Exactly solvable pieces for the mixed-spin (2, 1/2) Heisenberg model on the simplex-decorated martini lattice, J = (−1/4, 1, −2/3, 1/2, 1)

Spins 2 (A sites) and 1/2 (B and C sites) sit on the infinite martini lattice with every site replaced by a fully connected group of sites, one for each of its bonds. Its 2D cell has twelve sites (A1 to A3, B1 to B6, C1 to C3), and C2(0,−1) is C2 shifted by (0,−1) cells. Each cell's 18 bonds form five symmetry classes:
class 1, J₁ = −1/4: A1–B1, A1–B3, A2–B2, A2–B4, A3–B5, A3–B6 (making three-site paths)
class 2, J₂ = 1: B1–B3, B2–B4, B5–B6 (making dimers)
class 3, J₃ = −2/3: C1–C2, C1–C3, C2–C3 (making triangles)
class 4, J₄ = 1/2: B1–B2, B3–B5, B4–B6 (making dimers)
class 5, J₅ = 1: A1–C2(0,−1), A2–C1, A3–C3(−1,0) (making dimers)
H = Σ J Sᵢ·Sⱼ counts each bond once, with ħ = 1. Bound the ground-state energy per site, e.

Decimal bounds are rounded outwards (lower ones down, upper ones up). Gaps and percentages come from the printed numbers.

Let cₖ be the mean of ⟨S·S⟩ over class k. The classes have 1/2, 1/4, 1/4, 1/4 and 1/4 bonds per site, so e = −(1/8)c₁ + (1/4)c₂ − (1/6)c₃ + (1/8)c₄ + (1/4)c₅. An operator inequality on a small piece, averaged over its symmetry copies, constrains c₁, c₂, c₃, c₄ and c₅ in any state. Minimizing e under such constraints gives a lower bound. A piece's sites are numbered as listed, and a sum of spins shares its letter with its quantum number.

Single bonds allow −3/2 ≤ c₁, c₅ ≤ 1 for spins 1/2 and 2 and −3/4 ≤ c₂, c₃, c₄ ≤ 1/4 for spins 1/2 and 1/2, so e ≥ −79/96, with the optimum c = (1, −3/4, 1/4, −3/4, −3/2).

Stars.
(a) On the two-arm star {B1, B2, B3}, K = S₂+S₃ and T = S₁+K give S₁·K = (1/2)T(T+1) − (1/2)K(K+1) − 3/8, with minimum −1 at (K, T) = (1, 1/2) (next 0 at (0, 1/2), then 1/2 at (1, 3/2)). Its bonds 1–3 (class 2) and 1–2 (class 4) give c₂ + c₄ ≥ −1, which the last optimum's −3/2 violates.
By c₁ ≤ 1, c₂ ≥ −3/4, c₃ ≤ 1/4, c₅ ≥ −3/2 and (a), e = (1/8)(−c₁) + (1/8)c₂ + (1/6)(−c₃) + (1/4)c₅ + (1/8)(c₂ + c₄) ≥ −1/8 − 3/32 − 1/24 − 3/8 − 1/8 = −73/96, now at c = (1, −3/4, 1/4, −1/4, −3/2).

Simplices gain nothing, as c = (1, −3/4, 1/4, −1/4, −3/2) still satisfies both inequalities kept for these pieces: 2c₁ + c₂ ≥ −11/4, from equal weights on the triangle {B1, B3, A1}; and 3c₃ ≥ −3/4, from equal weights on the triangle {C1, C2, C3}.

Pieces with weighted inner bonds.
(b) On the triangle {A1, B1, B3}, K = S₂+S₃ and T = S₁+K give −S₁·K + 2S₂·S₃ = −(1/2)T(T+1) + (3/2)K(K+1) + 3/2, with minimum −3/2 at (K, T) = (0, 2) and (1, 3) (next 3/2 at (1, 2), then 7/2 at (1, 1)). Its bonds 1–2, 1–3 (class 1) and 2–3 (class 2), counted with their weights, give −2c₁ + 2c₂ ≥ −3/2, which the last optimum's −7/2 violates.
By c₃ ≤ 1/4, c₅ ≥ −3/2, (a) and (b), e = (1/6)(−c₃) + (1/4)c₅ + (1/8)(c₂ + c₄) + (1/16)(−2c₁ + 2c₂) ≥ −1/24 − 3/8 − 1/8 − 3/32 = −61/96, now at c = (0, −3/4, 1/4, −1/4, −3/2).

Trial states give upper bounds.
Point the spins in a plane, with A1 at 0°, A2 at 200°, A3 at 150°, B1 at 305°, B2 at 135°, B3 at 55°, B4 at 260°, B5 at 220°, B6 at 90°, C1 at 20°, C2 at 25°, C3 at 20°, and turn them by 50° and 205° per cell along the two axes. Then c₁ = (1/3)cos 55° + (1/3)cos 60° + (1/6)cos 65° + (1/6)cos 70°, c₂ = (1/12)cos 110° + (1/12)cos 125° + (1/12)cos 130°, c₃ = (1/12)cos 0° + (1/6)cos 5°, c₄ = (1/12)cos 165° + (1/6)cos 170° and c₅ = cos 180°, so e ≤ −0.4152.
Put B2, B3, B6, C1, C2 and C3 down and A1, A2, A3, B1, B4 and B5 up in every cell. Then 3 of 6, 3 of 3, 0 of 3, 3 of 3 and 3 of 3 bonds are antiparallel, so c = (0, −1/4, 1/4, −1/4, −1) and e ≤ −37/96 < −0.3854.
On each antiparallel bond of class 2, 4 or 5, with i up and j down, now apply exp(−2iθ SˣᵢSʸⱼ), and write s = sin θ, u = cos θ. These gates commute, and a partner of spin S shortens a site's mean spin by u^(2S). Summing 2S over a site's partners gives m = 1 (A1, A2, A3), 2 (B1, B2, B3, B4, B5, B6) and 4 (C1, C2, C3). With g = uᵐ⁻¹, a gated bond's ⟨S·S⟩ is multiplied by gᵢgⱼ + s(gᵢ + gⱼ), and any other's by u^(2S) for each partner that its ends don't share:
  c₁ = 0
  c₂ = −(1/4)u² − (1/2)su
  c₃ = (1/4)u⁸
  c₄ = −(1/4)u² − (1/2)su
  c₅ = −u³ − s − su³
At s = 0.42, c ≈ (0, −0.39648, 0.11503, −0.39648, −1.48136) and e ≤ −0.5381.
Or isolate the bonds {C2(0,−1), A1}, {C1, A2} and {C3(−1,0), A3} and the bonds {B1, B3}, {B2, B4} and {B5, B6}, repeated in every cell. Rotation-averaged ground states make all other bonds vanish. So e ≤ (−3 × 3/2 − 3 × 3/4)/12 = −9/16 = −0.5625.

Each row keeps the pieces above it, except in the last column. Gaps run from the exact fractions above to the −9/16 of the product of pieces, relative to its magnitude.
pieces added | inequalities kept for these pieces (the strongest for each left side) | e ≥ | gap | e ≥ from these and single bonds
single bonds | 10 | −0.8230 | 46% | −0.8230
stars | 10 | −0.7605 | 35% | −0.7605
simplices | 2 | −0.7605 | 35% | −0.8230
pieces with weighted inner bonds | 11 | −0.6355 | 13% | −0.6980
The last column also rests on:
  for pieces with weighted inner bonds, e = (1/8)c₂ + (1/6)(−c₃) + (1/8)c₄ + (1/4)c₅ + (1/16)(−2c₁ + 2c₂) ≥ −3/32 − 1/24 − 3/32 − 3/8 − 3/32 = −67/96
Of the inequalities kept in all rows together, 19 aren't printed above, as no bound in the table needs them.

So −0.6355 ≤ e ≤ −0.5625. The product of pieces, with c = (0, −3/4, 0, 0, −3/2), leaves slack 1/4 in c₃ ≤ 1/4, 0 in c₅ ≥ −3/2, 1/4 in (a) and 0 in (b). Multiplied by 1/6, 1/4, 1/8 and 1/16, that is 57%, 0%, 43% and 0% of the gap of 7/96. With e ≤ −9/16, single bonds and the lettered inequalities force c₁ ≥ −0.584; c₃ ≥ −0.188; c₅ ≤ −1.208. Separable pairs have c₅ ≥ −1, so there are entangled bonds in class 5.